Building the Kantorovich potential of four electrons on 12 sites of a square lattice

A finite lattice model has four electrons, at most one per site. The sites are A (0,0), B (1,0), C (2,0), D (0,1), E (1,1), F (2,1), G (3,1), H (0,2), J (1,2), K (2,2), L (3,2), M (2,3):

  A B C
  D E F G
  H J K L
      M

The Coulomb pair energy 120/r is rounded to w = 120, 85, 60, 54, 42, 40, 38, 33 at squared distances r² = 1, 2, 4, 5, 8, 9, 10, 13. The mean occupations are ρ = A 0.2, B 0.3, C 0.3, D 0.3, E 0.5, F 0.5, G 0.3, H 0.3, J 0.5, K 0.4, L 0.2, M 0.2. A plan is a mixture of configurations (lists of occupied sites) with these means, and V is the least mean repulsion of any plan. No quantum state with these occupations has less.

The pair energies are
    B   C   D   E   F   G   H   J   K   L   M
A 120  60 120  85  54  38  60  54  42  33  33
B     120  85 120  85  54  54  60  54  42  38
C          54  85 120  85  42  54  60  54  40
D             120  60  40 120  85  54  38  42
E                 120  60  85 120  85  54  54
F                     120  54  85 120  85  60
G                          38  54  85 120  54
H                             120  60  40  54
J                                 120  60  85
K                                     120 120
L                                          85

Given any potential u on the sites, call a configuration's repulsion minus its sum of u its net energy. If c is the lowest of the 495 net energies, averaging gives V ≥ c + Σ u_i ρ_i. Start from u = 0. The lowest configuration is AGHM, so V ≥ c = 38 + 60 + 33 + 38 + 54 + 54 = 277.

If every lowest configuration has at most k electrons in a set S, but ρ(S) > k, raising u on S by δ gains δ(ρ(S) − k), until a fuller configuration ties. Each step scans many sets for an S with a large gain. It lists the configurations that are lowest, then one that ties with them soonest and its present net energy.
1. S = DEFJK has ρ = 2.2 but gets none from AGHM. CDJL has 2 there, at 345, so δ = 68/2 = 34. Now u = (0, 0, 0, 34, 34, 34, 0, 0, 34, 34, 0, 0), c = 277, V ≥ 351.8.
2. S = BEFJK has ρ = 2.2 but gets at most 1 from AGHM, CDJL. BDFM has 2 there, at 370 − 34 − 34 = 302, so δ = 25. Now u = (0, 25, 0, 34, 59, 59, 0, 0, 59, 59, 0, 0), c = 252, V ≥ 381.8.
3. S = CEFGHJ has ρ = 2.4 but gets at most 2 from BDFM, BDJL, CDJL. CDGJ has 3 there, at 372 − 34 − 59 = 279, so δ = 27. Now u = (0, 25, 27, 34, 86, 86, 27, 27, 86, 59, 0, 0), c = 198, V ≥ 392.6.
4. S = BCEFK has ρ = 2 but gets 1 from CDGJ, CDJL. BFHM has 2 there, at 345 − 25 − 86 − 27 = 207, so δ = 9. Now u = (0, 34, 36, 34, 95, 95, 27, 27, 86, 68, 0, 0), c = 189, V ≥ 401.6.
5. S = BDEFJK has ρ = 2.5 but gets 2 from BFHM, BGHK, CDGJ, CDJL. BDGJ has 3 there, at 378 − 34 − 34 − 27 − 86 = 197, so δ = 8. Now u = (0, 42, 36, 42, 103, 103, 27, 27, 94, 76, 0, 0), c = 173, V ≥ 405.6.
6. S = ABCDEFGKLM has ρ = 3.2 but gets 3 from BDGJ, BFHM, BGHK, CDGJ, CDJL. BDFM has 4 there, at 370 − 42 − 42 − 103 = 183, so δ = 10. Now u = (10, 52, 46, 52, 113, 113, 37, 27, 94, 86, 10, 10), c = 143, V ≥ 407.6.
7. S = EFG has ρ = 1.3 but gets at most 1 from BDFM, BDGJ, BFHM, BGHK, CDGJ, CDJL. DFGJ has 2 there, at 444 − 52 − 113 − 37 − 94 = 148, so δ = 5. Now u = (10, 52, 46, 52, 118, 118, 42, 27, 94, 86, 10, 10), c = 138, V ≥ 409.1.
8. S = CEFKL has ρ = 1.9 but gets at most 1 from BDFM, BDGJ, BFHM, BGHK, CDGJ, DFGJ. AEGK has 2 there, at 395 − 10 − 118 − 42 − 86 = 139, so δ = 1. Now u = (10, 52, 47, 52, 119, 119, 42, 27, 94, 87, 11, 10), c = 137, V ≥ 410.
9. S = BCEFGL has ρ = 2.1 but gets 2 from AEGK, AFJL, BDFM, BFHM, BGHK, CDGJ, CEHK, DFGJ, DFJL. BFJL has 3 there, at 417 − 52 − 119 − 94 − 11 = 141, so δ = 4. Now u = (10, 56, 51, 52, 123, 123, 46, 27, 94, 87, 15, 10), c = 129, V ≥ 410.4.
10. S = EJM has ρ = 1.2 but gets at most 1 from AEGK, AFJL, BDFM, BFHM, BFJL, BGHK, CDGJ, CEHK, DFGJ, DFJL. BFJM has 2 there, at 413 − 56 − 123 − 94 − 10 = 130, so δ = 1. Now u = (10, 56, 51, 52, 124, 123, 46, 27, 95, 87, 15, 11), c = 128, V ≥ 410.6.
11. S = ABDEHJ has ρ = 2.1 but gets 2 from AEGK, AFJL, BDFM, BFHM, BFJL, BFJM, CDGJ, CEHK, DFGJ, DFJL. BDGJ has 3 there, at 378 − 56 − 52 − 46 − 95 = 129, so δ = 1. Now u = (11, 57, 51, 53, 125, 123, 46, 28, 96, 87, 15, 11), c = 126, V ≥ 410.7.

No set is short now, yet the lowest configurations still can't be mixed into ρ. Maximizing over all potentials at once, a linear program, gives u = (9, 62, 56, 58, 147, 131, 46, 21, 101, 85, 15, 11), c = 108 and V ≥ 411.4. Its lowest configurations do yield a plan, which attains that bound:
probability | configuration | repulsion | sum of u
0.3 | CEHK | 85 + 42 + 60 + 85 + 85 + 60 = 417 | 309
0.1 | AEGJ | 85 + 38 + 54 + 60 + 120 + 54 = 411 | 303
0.1 | AEGK | 85 + 38 + 42 + 60 + 85 + 85 = 395 | 287
0.1 | BDFM | 85 + 85 + 38 + 60 + 42 + 60 = 370 | 262
0.1 | BFJL | 85 + 60 + 42 + 85 + 85 + 60 = 417 | 309
0.1 | BFJM | 85 + 60 + 38 + 85 + 60 + 85 = 413 | 305
0.1 | DFGJ | 60 + 40 + 85 + 120 + 85 + 54 = 444 | 336
0.1 | DFJL | 60 + 85 + 38 + 85 + 85 + 60 = 413 | 305
Hence V = 0.3·417 + 0.1·411 + 0.1·395 + 0.1·370 + 0.1·417 + 0.1·413 + 0.1·444 + 0.1·413 = 411.4, which is 169.89 below the mean field, Σ_{i<j} w_ij ρ_i ρ_j = 581.29. Relative to that 169.89, the gap was 79% initially, 11% after step 3, 2.2% after step 6, 0.59% after step 9 and 0.41% after step 11.